Stacking of close-packed layers, with J₁, J₂, J₃, J₅ and K

An infinite stack of close-packed layers has each layer in position A, B or C, unlike the one below. Let σᵢ = +1 if the step to layer i is A→B, B→C or C→A, and −1 otherwise. The energy is the sum over i of w = −J₁σᵢ₋₁σᵢ − J₂σᵢ₋₂σᵢ − J₃σᵢ₋₃σᵢ − J₅σᵢ₋₅σᵢ − Kσᵢ₋₃σᵢ₋₂σᵢ₋₁σᵢ. Bound the least energy per layer, E₀, over all sequences, for (J₁, J₂, J₃, J₅, K) = (−2, −8, −3, −4, −5), (−5, 6, −3, 8, 1) and (6, −1, −2, −2, −7).

Call a layer h if its two neighbours have the same position, and c otherwise. Then σ changes sign exactly at the h layers, so the letters fix every term. A sequence is a walk v → v′ on 16 states, the last four symbols, and w(x) is the cost of appending x. For any function u, u(v′) − u(v) telescopes, so E₀ ≥ min [w + u(v′) − u(v)] over all steps. Any cycle's mean cost is an upper bound, and the best u reaches the minimum mean cycle.

For (−2, −8, −3, −4, −5), no step is cheaper than appending h to cccc, so E₀ ≥ −2 − 8 − 3 − 4 − 5 = −22. Howard's policy iteration chooses one step p from each state, at first the cheapest. It keeps the best cycle, reroutes the states that miss it, and solves u(v) = w − (cycle mean) + u(v′) along p. The next round takes the steps of least w + u(v′). The table gives each round's p, after rerouting, and its u.

v | w(c) | w(h) | p₁ | u₁ | p₂ | u₂
cccc | 22 | −22 | h | −58/3 | h | −14
ccch | −8 | 8 | c | −8/3 | c | 8/5
cchc | −2 | 2 | c | 0 | c | 16/5
cchh | −4 | 4 | h | −16/3 | h | 0
chcc | 14 | −14 | h | −10/3 | h | −6/5
chch | 0 | 0 | h | −4/3 | h | 4
chhc | 6 | −6 | c | 0 | c | 16/5
chhh | −12 | 12 | c | −44/3 | c | −52/5
hccc | 14 | −14 | h | −34/3 | h | −6
hcch | 0 | 0 | c | 16/3 | h | 32/5
hchc | 6 | −6 | h | −2 | h | 22/5
hchh | −12 | 12 | c | −20/3 | c | −12/5
hhcc | 22 | −22 | h | −34/3 | h | −46/5
hhch | −8 | 8 | c | −14/3 | c | 14/5
hhhc | −2 | 2 | c | −8 | c | −24/5
hhhh | −4 | 4 | c | −20/3 | c | −12/5

Gaps are relative to the full range of the energy per layer, from the minimum to the maximum mean cycle, 142/5.
Round 1: repeating (chc) = 6H gives E₀ ≤ −16/3. A worst step, chhc → hhch, gives E₀ ≥ −6 − 14/3 = −32/3, a gap of 19%.
Round 2: repeating (hcchh) = 10H gives E₀ ≤ −32/5. Take u = u₂. Then no excess Δ = w + u(v′) − u(v) + 32/5 is negative:

v | u | Δ(c) | Δ(h)
cccc | −14 | 142/5 | 0
ccch | 8/5 | 0 | 64/5
cchc | 16/5 | 0 | 46/5
cchh | 0 | 28/5 | 0
chcc | −6/5 | 78/5 | 0
chch | 4 | 34/5 | 0
chhc | 16/5 | 0 | 0
chhh | −52/5 | 0 | 132/5
hccc | −6 | 62/5 | 0
hcch | 32/5 | 16/5 | 0
hchc | 22/5 | 34/5 | 0
hchh | −12/5 | 0 | 52/5
hhcc | −46/5 | 158/5 | 0
hhch | 14/5 | 0 | 46/5
hhhc | −24/5 | 0 | 16
hhhh | −12/5 | 0 | 52/5

Δ vanishes along chhh → hhhc → hhcc → hcch → cchh → chhh, which repeats (cchhh), the polytype 10H with layers ABCACACBAB, so E₀ = (J₁ − J₂ + J₃ + 5J₅ + 3K)/5 = −32/5. The only other such cycle, (chchh) = 10H, shares no state with it, so there is no residual entropy. Now vary J₃ alone. As E₀ is concave, certificates at the crossings and limits (not shown) prove the whole table.

a ground state | E₀ | range
(cch) = 6H | (3J₃ − 7)/3 | J₃ ≤ −13/3
(cchhh) = 10H | (J₃ − 29)/5 | −13/3 ≤ J₃ ≤ −3
(chchh) = 10H | (−41 − 3J₃)/5 | −3 ≤ J₃ ≤ 14/3
(chh) = 9R | (−19 − 3J₃)/3 | J₃ ≥ 14/3

For (−5, 6, −3, 8, 1), no step is cheaper than appending h to chhh, so E₀ ≥ −5 − 6 − 3 − 8 − 1 = −23.

v | w(c) | w(h) | p₁ | u₁ | p₂ | u₂ | p₃ | u₃ | p₄ | u₄ | p₅ | u₅
cccc | −7 | 7 | c | 0 | c | 0 | h | 102/5 | h | 102/5 | h | 102/5
ccch | 15 | −15 | h | 18 | h | 18 | h | 8/5 | h | 8/5 | h | 8/5
cchc | 5 | −5 | h | 36 | h | 36 | h | 42/5 | h | 42/5 | h | 42/5
cchh | 7 | −7 | c | 26 | c | 26 | h | 24/5 | h | 24/5 | h | 24/5
chcc | 9 | −9 | c | 32 | c | 32 | c | 126/5 | h | 102/5 | h | 102/5
chch | −1 | 1 | c | 34 | c | 34 | h | 8/5 | h | 8/5 | h | 8/5
chhc | −11 | 11 | c | 12 | c | 12 | c | 10 | h | 42/5 | h | 42/5
chhh | 23 | −23 | h | 26 | h | 26 | h | 0 | h | 0 | h | 0
hccc | 9 | −9 | c | 16 | c | 16 | h | 22/5 | h | 22/5 | h | 22/5
hcch | −1 | 1 | c | 42 | h | 34 | h | 88/5 | h | 88/5 | h | 88/5
hchc | −11 | 11 | c | 28 | c | 28 | c | 26 | h | 122/5 | c | 106/5
hchh | 23 | −23 | c | 42 | h | 10 | h | −56/5 | h | −56/5 | h | −56/5
hhcc | −7 | 7 | c | 16 | c | 16 | c | 46/5 | c | 46/5 | c | 46/5
hhch | 15 | −15 | h | 34 | h | 2 | h | −72/5 | h | −72/5 | h | −72/5
hhhc | 5 | −5 | c | 28 | c | 28 | h | −38/5 | h | −38/5 | h | −38/5
hhhh | 7 | −7 | c | 42 | c | 42 | c | 56/5 | c | 56/5 | c | 56/5

Gaps are relative to the full range, 24.
Round 1: repeating (c) = 3C gives E₀ ≤ −7. The worst step, hchh → chhh, gives E₀ ≥ −23 + 26 − 42 = −39, a gap of 133%.
Round 2: repeating (c) = 3C gives E₀ ≤ −7. The worst step, hhhc → hhch, gives E₀ ≥ −5 + 2 − 28 = −31, a gap of 100%.
Round 3: repeating (hchhh) = 15R gives E₀ ≤ −59/5. The worst step, chcc → hcch, gives E₀ ≥ −9 + 88/5 − 126/5 = −83/5, a gap of 20%.
Round 4: repeating (hchhh) = 15R gives E₀ ≤ −59/5. The worst step, hchc → chcc, gives E₀ ≥ −11 + 102/5 − 122/5 = −15, a gap of 13%.
Round 5: repeating (hchhh) = 15R gives E₀ ≤ −59/5. Take u = u₅. Then no excess Δ = w + u(v′) − u(v) + 59/5 is negative:

v | u | Δ(c) | Δ(h)
cccc | 102/5 | 24/5 | 0
ccch | 8/5 | 168/5 | 0
cchc | 42/5 | 144/5 | 0
cchh | 24/5 | 112/5 | 0
chcc | 102/5 | 24/5 | 0
chch | 8/5 | 152/5 | 0
chhc | 42/5 | 8/5 | 0
chhh | 0 | 136/5 | 0
hccc | 22/5 | 184/5 | 0
hcch | 88/5 | 8/5 | 0
hchc | 106/5 | 0 | 16/5
hchh | −56/5 | 272/5 | 0
hhcc | 46/5 | 0 | 136/5
hhch | −72/5 | 312/5 | 0
hhhc | −38/5 | 168/5 | 0
hhhh | 56/5 | 0 | 24/5

Δ vanishes along hhhh → hhhc → hhch → hchh → chhh → hhhh, which repeats (chhhh), the polytype 15R with layers ABCBCBCACACABAB, so E₀ = (3J₁ − J₂ − J₃ − 5J₅ − K)/5 = −59/5. No other cycle ties. A cheapest fault, …(chhhh) h (chhhh)…, pays 24/5 on hhhh → hhhh. Now vary J₂ alone.

a ground state | E₀ | range
(ch) = 4H | J₂ − 1 | J₂ ≤ −20
(cchch) = 15R | (3J₂ − 45)/5 | −20 ≤ J₂ ≤ −2
(chhhh) = 15R | (−53 − J₂)/5 | −2 ≤ J₂ ≤ 12
(c) = 3C | −1 − J₂ | J₂ ≥ 12

For (6, −1, −2, −2, −7), no step is cheaper than appending c to cchc, so E₀ ≥ −6 + 1 − 2 − 2 − 7 = −16.

v | w(c) | w(h) | p₁ | u₁ | p₂ | u₂
cccc | 6 | −6 | h | 2 | h | 7
ccch | −4 | 4 | c | 2 | c | 6
cchc | −16 | 16 | c | 0 | c | 3
cchh | −10 | 10 | c | −4 | c | 0
chcc | 2 | −2 | h | 10 | h | 12
chch | 0 | 0 | c | 10 | h | 3
chhc | −12 | 12 | c | 0 | c | 3
chhh | −14 | 14 | c | −12 | c | −8
hccc | 2 | −2 | h | 6 | h | 11
hcch | 0 | 0 | c | 6 | h | 7
hchc | −12 | 12 | c | 4 | c | 7
hchh | −14 | 14 | c | −8 | c | −4
hhcc | 6 | −6 | h | 6 | h | 8
hhch | −4 | 4 | c | 6 | h | 7
hhhc | −16 | 16 | c | −4 | c | −1
hhhh | −10 | 10 | c | −8 | c | −4

Gaps are relative to the full range, 17.
Round 1: repeating (chc) = 6H gives E₀ ≤ −6. The worst step, chch → hchh, gives E₀ ≥ −8 − 10 = −18, a gap of 71%.
Round 2: repeating (cchh) = 12R gives E₀ ≤ −7. Take u = u₂. Then no excess Δ = w + u(v′) − u(v) + 7 is negative:

v | u | Δ(c) | Δ(h)
cccc | 7 | 13 | 0
ccch | 6 | 0 | 5
cchc | 3 | 0 | 23
cchh | 0 | 0 | 9
chcc | 12 | 8 | 0
chch | 3 | 11 | 0
chhc | 3 | 0 | 23
chhh | −8 | 0 | 25
hccc | 11 | 5 | 0
hcch | 7 | 3 | 0
hchc | 7 | 0 | 15
hchh | −4 | 0 | 17
hhcc | 8 | 16 | 0
hhch | 7 | 3 | 0
hhhc | −1 | 0 | 31
hhhh | −4 | 0 | 17

Δ vanishes along cchh → chhc → hhcc → hcch → cchh, which repeats (cchh), the polytype 12R with layers ABCACABCBCAB, so E₀ = K = −7. No other cycle ties. A cheapest fault, …(cchh) cchcchh (cchh)…, pays 3 on hcch → cchc. Now vary J₂ alone.

a ground state | E₀ | range
(ch) = 4H | 7 + J₂ | J₂ ≤ −19
(cch) = 6H | (J₂ − 17)/3 | −19 ≤ J₂ ≤ −4
(cchh) = 12R | −7 | −4 ≤ J₂ ≤ 8
(cchhh) = 10H | (−27 − J₂)/5 | 8 ≤ J₂ ≤ 13
(c) = 3C | 5 − J₂ | J₂ ≥ 13